Weighted clusters for the spin-1 bilinear-biquadratic model on a modulated square lattice, J = (0.3, 1), b = 1.5

Spins 1 sit on an infinite square lattice with a periodic pattern of couplings. Its 2D cell has four sites (A1, A2, B, C), and B(−1,0) is B shifted by (−1,0) cells. Each cell's eight bonds form two symmetry classes:
class 1, J₁ = 0.3: A1–B, A1–B(−1,0), A2–B, A2–B(−1,0) (making one-dimensional strands)
class 2, J₂ = 1: A1–C(0,−1), A1–C(−1,−1), A2–C, A2–C(−1,0) (making one-dimensional strands)
H = Σ J [Sᵢ·Sⱼ + b (Sᵢ·Sⱼ)²] counts each bond once, with b = 1.5 and ħ = 1. Bound the ground-state energy per site, e.

Bounds are rounded outwards (lower ones down, upper ones up), and a tiny safety margin can shift even round values. Unless stated otherwise, gaps and percentages come from the printed numbers.

Let c₁, c₂ be the means of ⟨S·S⟩ over each class and q₁, q₂ those of ⟨(S·S)²⟩ over each class. Then e = 0.3 c₁ + c₂ + 0.45 q₁ + 1.5 q₂. One bond has S·S = −2, −1, 1 at total spin 0, 1, 2, with levels 1.2, 0.15, 0.75 in class 1; 4, 0.5, 2.5 in class 2. Term by term, e ≥ 0.15 + 0.5 = 0.6500.

Any state bounds e from above. These repeat a unit along the given cell vectors, perhaps with commuting or disjoint gates on top, so that interval arithmetic can evaluate them on the infinite lattice.
optimized unit | repeated by | e ≤
four unentangled spins | (1,0) (0,1) | 1.95 + 10⁻⁶
one 10-site and two 1-site clusters | (3,0) (0,1) | 1.6469
one 10-site and two 1-site clusters joined by three 3-site gates | (3,0) (0,1) | 1.5911

For Anderson's cluster bound, spread one cell's total couplings, 1.2 for c₁, 4 for c₂, 1.8 for q₁ and 6 for q₂, over the matching terms in a cluster, to make an operator W. Averaged over its symmetry copies, ⟨W⟩ = 4e in the ground state, so e ≥ λ/4 for its lowest eigenvalue λ. The weights can be tuned, and other terms added with weights that cancel over equivalent places, since neither changes that average. These are six of 46 clusters tried with tuned weights, each the best trade-off of bound and simplicity in its size range, except V, picked as a weaker contrast:
I, a square: A1, B, A1(1,0), C(0,−1)
II, C with three of its four neighbours and one further site: C, A1(0,1), A1(1,1), A2, B(0,1)
III, a class-2 bond with five of its six neighbours: A1, C(0,−1), A1(1,0), B, A2(0,−1), C(−1,−1), B(−1,0)
IV, a class-2 bond with its six neighbours: A1, C(0,−1), A1(1,0), B, A2(0,−1), C(−1,−1), A2(1,−1), B(−1,0)
V, a class-2 square with four of its eight neighbours: A1, C(0,−1), A2(0,−1), C(−1,−1), B, B(−1,0), B(0,−1), B(−1,−1)
VI, A1 with its four neighbours and five further sites: A1, C(0,−1), C(−1,−1), A2(0,−1), B, B(−1,0), A1(1,0), A1(−1,0), A2(1,−1), A2(−1,−1)

The table has certified lower bounds on e, with the number of free weights in brackets. The gap is from a row's best bound to the best trial state's energy, relative to 1.0089, that state's depth below the infinite-temperature energy 2.6.
cluster | sites | bonds by class | equal weights | tuned weights | added pair terms | added four-site terms | gap | seconds
I | 4 | 2+2 | 1.0760 | none free | none free | none free | 51% | <0.1
II | 5 | 2+3 | 1.1758 | 1.2602 (6) | none free | 1.2602 (7) | 33% | 0.1
III | 7 | 3+5 | 1.3126 | 1.3880 (12) | 1.3938 (18) | 1.3984 (39) | 19% | 2
IV | 8 | 3+6 | 1.3301 | 1.4125 (14) | 1.4440 (30) | 1.4483 (86) | 14% | 10
V | 8 | 4+4 | 1.3549 | none free | none free | none free | 23% | 0.1
VI | 10 | 4+8 | 1.3695 | 1.4447 (8) | 1.4674 (20) | not run | 12% | 36
On VI, tuned weights close 34% of the gap from 1.3695 and added pair terms 10%. The 7 sites of III beat the 8 of V by 0.0435.

Number the sites of VI from 1 to 10. Each row's terms share its weight evenly.
for | terms | equal weight | mean in a ground state of that W | tuned weight
c₁ | 1–5, 1–6 | 0.6 | −0.509 | 0.8
c₁ | 5–7, 6–8 | 0.6 | −0.608 | 0.4
c₂ | 1–2, 1–3 | 1 | −0.307 | 2
c₂ | 2–4, 3–4 | 1 | −0.468 | 1
c₂ | 2–7, 3–8 | 1 | −0.406 | 0.6
c₂ | 2–9, 3–10 | 1 | −0.947 | 0.4
q₁ | 1–5, 1–6 | 0.9 | 1.064 | 1.2
q₁ | 5–7, 6–8 | 0.9 | 1.043 | 0.6
q₂ | 1–2, 1–3 | 1.5 | 1.101 | 2.6
q₂ | 2–4, 3–4 | 1.5 | 1.066 | 1.6
q₂ | 2–7, 3–8 | 1.5 | 1.081 | 1.1
q₂ | 2–9, 3–10 | 1.5 | 1.005 | 0.7
Equal weights let c₂ be −0.947 on 2–9 but −0.307 on the equivalent 1–2. Tuning gives these two terms the weights 0.20 and 1.0, and both means become −0.486 in a mixture of the tuned W's lowest states. For total Sᶻ = 0, 1, 2, 3, 4, W's lowest levels are 5.7764, 5.7781, 5.7887, 5.8565, 6.0724, and no other sector goes below the least of them. With these rounded weights, interval Cholesky factorization proves W ≥ 5.7763, so e ≥ 1.4440. The table's 1.4447 comes from a separate certificate, with the weights tuned to seven decimals.

That optimum still tells apart operators that the lattice makes equivalent. Added terms equalize the sets (a), (b) and (c) in turn, each the best of up to four tried, using three of the twelve further free weights.
set | added terms | mean just before its turn | weight
(a) | S·S on 1–4 | 0.120 | 0.11
(a) | S·S on 7–9, 8–10 | −0.383 | −0.11
(b) | (S·S)² on 1–4 | 1.607 | 0.1
(b) | (S·S)² on 7–9, 8–10 | 1.320 | −0.1
(c) | S·S on 1–9, 1–10 | −0.116 | 0.09
(c) | S·S on 4–7, 4–8 | −0.346 | −0.09
The twelve earlier weights are now 0.85, 0.35, 1.87, 0.86, 0.8, 0.47, 1.3, 0.5, 2.59, 1.47, 1.22, 0.72. With this rounding, W ≥ 5.8213, so e ≥ 1.4553, a gain of 0.0113. With unrounded weights, the three steps bring 34.4%, 41.1% and 24.5% of the gain. The table's 1.4674 comes from a separate certificate, with all 20 free weights tuned to seven decimals.

The best lower bound is the table's entry for VI with added pair terms, whose certificate isn't printed. So 1.4674 ≤ e ≤ 1.5911, which is 0.3589 to 0.4826 below the unentangled state's 1.95. Diagonalizing 12 sites with periods (3,0) (0,1) gives an uncertified 1.4903.
uncertified mean | optimum of cluster VI | best trial state | difference × coefficient in e
c₁ | −0.4599 | −0.0956 | 0.1093
c₂ | −0.4647 | −0.4623 | 0.0024
q₁ | 1.0679 | 1.1089 | 0.0185
q₂ | 1.0597 | 1.0554 | −0.0065
The last column adds up to 0.1237, which is cluster VI's gap.

Retuning cluster IV, without added terms, at other values of b gives these bounds, beside its uncertified means:
b | e ≥ | c₁ | c₂ | q₁ | q₂
0 | −1.6251 | −1.25 | −1.25 | 2.29 | 2.29
0.5 | −0.1946 | −1.20 | −1.19 | 2.11 | 2.07
1 | 0.7014 | −0.59 | −0.60 | 1.14 | 1.13
2 | 2.0961 | −0.47 | −0.47 | 1.05 | 1.04
2.5 | 2.7680 | −0.44 | −0.44 | 1.03 | 1.03
3.5 | 4.0950 | −0.41 | −0.40 | 1.02 | 1.01
Used as a trial state at another b, the original ground state has energy e + (0.3 q₁ + q₂)(b − 1.5), which can't be below that row's bound. Since e ≤ 1.5911, b = 1 gives 0.3 q₁ + q₂ ≤ (0.7014 − 1.5911)/(−0.5) ≤ 1.780.